H₆⁵⁺ as a triangle with its edges' midpoints: a lower bound from the local energy of a combination of Slater functions

An electron moves around these fixed nuclei, with positions (x, y, z) in bohr:
  1: charge 1 at (3.23, 0, 0)
  2: charge 1 at (−1.62, 2.8, 0)
  3: charge 1 at (−1.62, −2.8, 0)
  4: charge 1 at (0.81, 1.4, 0)
  5: charge 1 at (−1.62, 0, 0)
  6: charge 1 at (0.81, −1.4, 0)
E is the ground-state energy. In atomic units, without the constant repulsion between the nuclei, H = −∇²/2 + V, where V is the sum over the nuclei of −(charge)/(distance from the nucleus). Write Δ for ∇².
A variational calculation with many Gaussians gives E ≈ −2.3294 (computed). The task is to prove a lower bound without a basis set.

Terms that are alike share a coefficient, and are written as sums:
  Σ is over all the nuclei
  Σ_A is over nuclei 1, 2 and 3
  Σ_B is over nuclei 4, 5 and 6
  Σ_K is over the pairs (1, 4), (1, 6), (2, 4), (2, 5), (3, 5) and (3, 6), 2.8 apart
  Σ_L is over the pairs (4, 5), (4, 6) and (5, 6), 2.8 apart
  Σ_T is over the triples (1, 4, 6), (2, 4, 5) and (3, 5, 6)
  Σ_U is over the triple (4, 5, 6)
Inside a sum, a, b and d are the electron's distances from the first, second and third nucleus. So |∇a| = 1 and Δa = 2/a, and c = ∇a·∇b is the cosine of the angle between the directions to the two nuclei. Also r² = x² + y² + z².

For a positive function P, which may have cusps but no kink across a surface, the local energy of φ = P is
  W = Hφ/φ = V − ΔP/(2P).
For any state ψ, integration by parts gives ⟨ψ|H − W|ψ⟩ = ∫|∇ψ − ψ∇φ/φ|²/2 ≥ 0, so E ≥ inf W (Barta's inequality). If P is a linear combination of fixed functions, W ≥ a given bound is one linear constraint on the coefficients for each point, so the best bound comes from linear programs, and needs no integrals. Only a few constraints are active. Adding a multiple of f to P changes W at the rate ((V − W)f − Δf/2)/P. The sum of these rates, weighted by the active constraints' Lagrange multipliers, is the rate at which the best bound starts to change, so it gives the coefficient's sign. The exception is an f that outgrows P far away, as a negative coefficient would then make P negative. Limits are for ε → 0⁺. Where W diverges, the constraint is that its leading coefficient is not negative, and the rates are those of that coefficient. The rates use the printed coefficients. Multipliers and optimized values are only computed. The multipliers add up to 1, apart from those where W diverges, and negligible ones are left out. “Proved” means that P > 0 and W ≥ the bound were verified for all configurations by interval arithmetic on boxes, with 1/r as a coordinate far away, and with each pole bounded through its coefficient. Proved bounds are rounded down, and the gaps and their percentages come from the bounds and E as printed.

Far away, W tends to −k²/2 if P falls off as exp(−kr), so the bound can only approach E if k ≤ √(−2E) ≈ 2.16. Start with equal orbitals on all the nuclei, P = Σ(exp(−2a)). At a nucleus, W has a pole with coefficient 2/P minus the charge. For one nucleus of each kind:
  nucleus 1: P ≈ 1.008, coefficient 0.984
  nucleus 4: P ≈ 1.015, coefficient 0.970
No pole is negative, and E ≥ −3.57 is proved, which leaves a gap of 1.2 to the computed E. W is lowest at (0, 0, 0), 1.6 from nuclei 4, 5 and 6, which is constraint (1).

Each new term comes from a scan of simple ones, with exponents and constants sized from the variational calculation. Every candidate in turn is added, with all the coefficients roughly optimized, and is set aside if that fails or makes them very large. One of the rest is picked by how close its bound comes to the computed E, with a penalty for a long formula. The other candidates shown are sampled afterwards, favouring those that gain, but leaving out any that beat it or nearly tie. Pairs of the candidates shown are tried too, though some may be skipped. A pair is kept only if it looks clearly better than those tried that include the term picked and have no tiny coefficient. The search also tries dropping a term that it added earlier. These tries are reported only when they are adopted.

Round 1. About 80 candidates are tried for a term βf, including these:
  f = Σ_K(ab exp(−a − b)), Δf = Σ_K((2a/b + 2b/a − 4a − 4b + 2c + 2ab − 2ac − 2bc + 2abc) exp(−a − b)). It outgrows P far away, so β ≥ 0.
  f = Σ_L((a + b)² exp(−a − b)), Δf = Σ_L((4(a + b)/a − 2(a + b)²/a + 4(a + b)/b − 2(a + b)²/b + 4(1 + c) − 8(1 + c)(a + b) + 2(1 + c)(a + b)²) exp(−a − b)). It outgrows P far away, so β ≥ 0.
  f = Σ_A(a² exp(−2a)), Δf = Σ_A((6 − 12a + 4a²) exp(−2a)). It outgrows P far away, so β ≥ 0.
  f = Σ_L(exp(−2b)/(1 + a) + exp(−2a)/(1 + b)), Δf = Σ_L((−4/(a(1 + b)) + 4/(1 + b) − 2/(b(1 + b)²) + 4c/(1 + b)² + 2/(1 + b)³) exp(−2a) + (−4/(b(1 + a)) + 4/(1 + a) − 2/(a(1 + a)²) + 4c/(1 + a)² + 2/(1 + a)³) exp(−2b)).
  f = Σ_L(b exp(−2a) + a exp(−2b)), Δf = Σ_L((2/b − 4b/a + 4b − 4c) exp(−2a) + (2/a − 4a/b + 4a − 4c) exp(−2b)). It outgrows P far away, so β ≥ 0.
With all the coefficients optimized again:
  f | rate at (1) | best β | bound
  Σ_K(ab exp(−a − b)) | 2.1 | 1.3 | −2.83
  Σ_L((a + b)² exp(−a − b)) | 13 | 0.46 | −2.68
  Σ_A(a² exp(−2a)) | 0.14 | 2.2 | −3.40
  Σ_L(exp(−2b)/(1 + a) + exp(−2a)/(1 + b)) | 0.36 | 2.4 | −3.35
  Σ_L(b exp(−2a) + a exp(−2b)) | −3.0 | no gain (meaning under about 1% of what is left to gain)
Keep Σ_L((a + b)² exp(−a − b)), so that P = Σ(exp(−2a)) + β Σ_L((a + b)² exp(−a − b)).
With β = 0.5, E ≥ −2.69 is proved, which leaves a gap of 0.36.

Round 2. About 80 candidates are tried for a term γf, including these:
  f = Σ_A(exp(−2a)/(5 + a)), Δf = Σ_A((−4/(a(5 + a)) + 4/(5 + a) − 2/(a(5 + a)²) + 4/(5 + a)² + 2/(5 + a)³) exp(−2a)).
  f = Σ_K(b exp(−2a)), Δf = Σ_K((2/b − 4b/a + 4b − 4c) exp(−2a)).
  f = Σ_B(exp(−2a)/(1 + a)), Δf = Σ_B((−4/(a(1 + a)) + 4/(1 + a) − 2/(a(1 + a)²) + 4/(1 + a)² + 2/(1 + a)³) exp(−2a)).
  f = Σ_K(a² exp(−2b)), Δf = Σ_K((6 − 4a²/b + 4a² − 8ac) exp(−2b)).
  f = Σ_T(exp(−0.67a − 0.67b − 0.67d)).
  f = Σ_T((a + b + d) exp(−0.67a − 0.67b − 0.67d)).
  f = Σ_L(exp(−a − b)), Δf = Σ_L((−2/a − 2/b + 2 + 2c) exp(−a − b)).
With all the coefficients optimized again:
  f | best γ | bound
  Σ_A(exp(−2a)/(5 + a)) | −3.5 | −2.67
  Σ_K(b exp(−2a)) | −0.071 | −2.68
  Σ_B(exp(−2a)/(1 + a)) | −0.30 | −2.66
  Σ_K(a² exp(−2b)) | no gain
  Σ_T(exp(−0.67a − 0.67b − 0.67d)) | 17 | −2.60
  Σ_T((a + b + d) exp(−0.67a − 0.67b − 0.67d)) | 4.1 | −2.58
  Σ_L(exp(−a − b)) | 0.46 | −2.67
Keep Σ_T((a + b + d) exp(−0.67a − 0.67b − 0.67d)), so that P = Σ(exp(−2a)) + β Σ_L((a + b)² exp(−a − b)) + γ Σ_T((a + b + d) exp(−0.67a − 0.67b − 0.67d)).
With γ = 4 and β = 0.006, E ≥ −2.59 is proved, which leaves a gap of 0.26.
At the optimum, the active constraints are:
  (1) (0.51, 0.87, 0), 0.61 from nucleus 4: multiplier 0.68
  (2) (0, 0, 0), 1.6 from nuclei 4, 5 and 6: multiplier 0.32

Round 3. So far k = 2. Try other values in P = Σ(exp(−ka)) + β Σ_L((a + b)² exp(−0.5ka − 0.5kb)) + γ Σ_T((a + b + d) exp(−ka/3 − kb/3 − kd/3)), with k/3 rounded up to two digits, optimizing the coefficients for each:
  k = 1.5: set aside (meaning that the optimization failed, or made a coefficient far larger)
  k = 1.7: −2.629
  k = 1.8: set aside
  k = 2: −2.585
  k = 2.1: set aside
So k stays at 2.

Round 4. About 80 candidates are tried for a term δf, including these:
  f = Σ_L(exp(−a − b)).
  f = Σ_K((a + b) exp(−a − b)), Δf = Σ_K((2/a + 2/b − 8 − 2a/b − 2b/a + 2a + 2b − 4c + 2ac + 2bc) exp(−a − b)).
  f = Σ_K(exp(−a − 2b)), Δf = Σ_K((−2/a − 4/b + 5 + 4c) exp(−a − 2b)).
  f = Σ_A(exp(−2a)/(5 + a)).
  f = exp(−3√(5 + r²)), Δf = (9r²/(5 + r²) + 3r²/((5 + r²)√(5 + r²)) − 9/√(5 + r²)) exp(−3√(5 + r²)).
With all the coefficients optimized again:
  f | rates at (1), (2) | weighted sum | best δ | bound
  Σ_L(exp(−a − b)) | 0.070, 0.055 | 0.065 | 2.6 | −2.439
  Σ_K((a + b) exp(−a − b)) | −0.061, −0.068 | −0.063 | −0.65 | −2.544
  Σ_K(exp(−a − 2b)) | −0.0070, −0.017 | −0.010 | −2.0 | −2.561
  Σ_A(exp(−2a)/(5 + a)) | −0.0015, −0.00089 | −0.0013 | −2.9 | −2.581
  exp(−3√(5 + r²)) | 0.000050, 0.0019 | 0.00064 | 190 | −2.538
Keep Σ_L(exp(−a − b)), so that P = Σ(exp(−2a)) + β Σ_L((a + b)² exp(−a − b)) + γ Σ_T((a + b + d) exp(−0.67a − 0.67b − 0.67d)) + δ Σ_L(exp(−a − b)).
With δ = 2.6, γ = 1.3 and β = 0.32, E ≥ −2.441 is proved, which leaves a gap of 0.11.
At the optimum, the active constraints are:
  (1) (1.58, 1.43, 0), 0.77 from nucleus 4: multiplier 0.75
  (2) (0.5, 0.8, 0), 0.68 from nucleus 4: multiplier 0.25

Round 5. About 80 candidates are tried for a term ηf, including these:
  f = Σ_B(a exp(−2a)), Δf = Σ_B((2/a − 8 + 4a) exp(−2a)).
  f = Σ_K(exp(−0.4a − 1.6b)), Δf = Σ_K((−0.8/a − 3.2/b + 0.16(17 + 8c)) exp(−0.4a − 1.6b)).
  f = z² exp(−3√(5 + r²)), Δf = (2 + 9r²z²/(5 + r²) + 3r²z²/((5 + r²)√(5 + r²)) − 21z²/√(5 + r²)) exp(−3√(5 + r²)).
  f = Σ_B(exp(−2a)/(1 + a)).
  f = Σ_L(b² exp(−2a) + a² exp(−2b)), Δf = Σ_L((6 − 4b²/a + 4b² − 8bc) exp(−2a) + (6 − 4a²/b + 4a² − 8ac) exp(−2b)).
  f = Σ_K(b exp(−2a)).
With all the coefficients optimized again:
  f | rates at (1), (2) | weighted sum | best η | bound
  Σ_B(a exp(−2a)) | 0.22, 0.066 | 0.18 | 0.47 | −2.398
  Σ_K(exp(−0.4a − 1.6b)) | 0.12, −0.016 | 0.086 | 1.4 | −2.419
  z² exp(−3√(5 + r²)) | −0.00012, −0.00053 | −0.00022 | −53 | −2.431
  Σ_B(exp(−2a)/(1 + a)) | −0.089, −0.081 | −0.087 | −0.30 | −2.409
  Σ_L(b² exp(−2a) + a² exp(−2b)) | 3.9, −4.1 | 1.9 | 0.0045 | −2.436
  Σ_K(b exp(−2a)) | −0.14, −0.035 | −0.11 | −0.050 | −2.434
Keep Σ_B(a exp(−2a)), so that P = Σ(exp(−2a)) + β Σ_L((a + b)² exp(−a − b)) + γ Σ_T((a + b + d) exp(−0.67a − 0.67b − 0.67d)) + δ Σ_L(exp(−a − b)) + η Σ_B(a exp(−2a)).
With η = 0.47, δ = 4, γ = 1.9 and β = 0.26, E ≥ −2.401 is proved, which leaves a gap of 0.072.
At the optimum, the active constraints are:
  (1) (0, 0, 0.5), 1.7 from nuclei 4, 5 and 6: multiplier 0.5
  (2) (0.97, 1.67, 0.41), 0.52 from nucleus 4: multiplier 0.28
  (3) (2.4, 0, 0), 0.83 from nucleus 1: multiplier 0.22

Round 6. About 80 candidates are tried for a term ζf, including these:
  f = Σ_K((a − b) exp(−2a)), Δf = Σ_K((2/a − 2/b − 8 + 4b/a + 4a − 4b + 4c) exp(−2a)).
  f = Σ_U(abd exp(−0.67a − 0.67b − 0.67d)).
  f = Σ_K(b² exp(−2a)), Δf = Σ_K((6 − 4b²/a + 4b² − 8bc) exp(−2a)).
  f = Σ_U((a + b + d) exp(−0.67a − 0.67b − 0.67d)).
With all the coefficients optimized again:
  f | rates at (1), (2), (3) | weighted sum | best ζ | bound
  Σ_K((a − b) exp(−2a)) | −0.0091, −0.0050, 1.3 | 0.28 | 0.094 | −2.374
  Σ_U(abd exp(−0.67a − 0.67b − 0.67d)) | 0.045, −0.079, −0.011 | −0.0020 | no gain
  Σ_K(b² exp(−2a)) | −0.028, −0.12, −4.6 | −1.1 | −0.0048 | −2.394
  Σ_U((a + b + d) exp(−0.67a − 0.67b − 0.67d)) | 0.060, −0.035, −0.027 | 0.014 | 2.3 | −2.376
Keep Σ_K((a − b) exp(−2a)), so that P = Σ(exp(−2a)) + β Σ_L((a + b)² exp(−a − b)) + γ Σ_T((a + b + d) exp(−0.67a − 0.67b − 0.67d)) + δ Σ_L(exp(−a − b)) + η Σ_B(a exp(−2a)) + ζ Σ_K((a − b) exp(−2a)).
With ζ = 0.094, η = 0.52, δ = 4.6, γ = 1.3 and β = 0.31, E ≥ −2.376 is proved, which leaves a gap of 0.047.
At the optimum, the active constraints are:
  (1) (0, 0, 0.4), 1.7 from nuclei 4, 5 and 6: multiplier 0.42
  (2) (1.53, 1.33, 0), 0.72 from nucleus 4: multiplier 0.42
  (3) (2.2, 0, 0), 1.0 from nucleus 1: multiplier 0.12
  (4) (4.2, 0, 0), 0.97 from nucleus 1: multiplier 0.04
  (5) (0.81 + ε, 1.4, 0), on nucleus 4: the coefficient of 1/ε in W, multiplier 0.089

Round 7. About 70 candidates are tried for a term κf, including these:
  f = Σ_U((a + b + d) exp(−0.67a − 0.67b − 0.67d)).
  f = Σ_K((a + b) exp(−a − b)).
  f = Σ_K(exp(−2a − b)), Δf = Σ_K((−4/a − 2/b + 5 + 4c) exp(−2a − b)).
  f = r² exp(−2√(5 + r²)), Δf = (6 + 4r⁴/(5 + r²) + 2r⁴/((5 + r²)√(5 + r²)) − 14r²/√(5 + r²)) exp(−2√(5 + r²)).
With all the coefficients optimized again:
  f | rates at (1), (2), (3), (4), (5) | weighted sum | best κ | bound
  Σ_U((a + b + d) exp(−0.67a − 0.67b − 0.67d)) | 0.058, −0.022, −0.025, −0.0096, −0.029 | 0.0092 | 2.2 | −2.363
  Σ_K((a + b) exp(−a − b)) | −0.0812, 0.0261, 0.215, 0.154, −0.0747 | 0.0022 | no gain
  Σ_K(exp(−2a − b)) | −0.0032, 0.0022, 0.053, −0.092, −0.00020 | 0.0022 | no gain
  r² exp(−2√(5 + r²)) | −0.020, −0.00058, 0.0022, −0.0010, −0.0046 | −0.0088 | −1.8 | −2.361
Keep r² exp(−2√(5 + r²)), so that P = Σ(exp(−2a)) + β Σ_L((a + b)² exp(−a − b)) + γ Σ_T((a + b + d) exp(−0.67a − 0.67b − 0.67d)) + δ Σ_L(exp(−a − b)) + η Σ_B(a exp(−2a)) + ζ Σ_K((a − b) exp(−2a)) + κr² exp(−2√(5 + r²)).
With κ = −2, ζ = 0.09, η = 0.54, δ = 3.6, γ = 1.34 and β = 0.3, E ≥ −2.363 is proved, which leaves a gap of 0.034.

In all, P = Σ(exp(−2a)) + 0.3 Σ_L((a + b)² exp(−a − b)) + 1.34 Σ_T((a + b + d) exp(−0.67a − 0.67b − 0.67d)) + 3.6 Σ_L(exp(−a − b)) + 0.54 Σ_B(a exp(−2a)) + 0.09 Σ_K((a − b) exp(−2a)) − 2r² exp(−2√(5 + r²))
gives E ≥ −2.363. The gap is 1.4% of the binding energy, −E.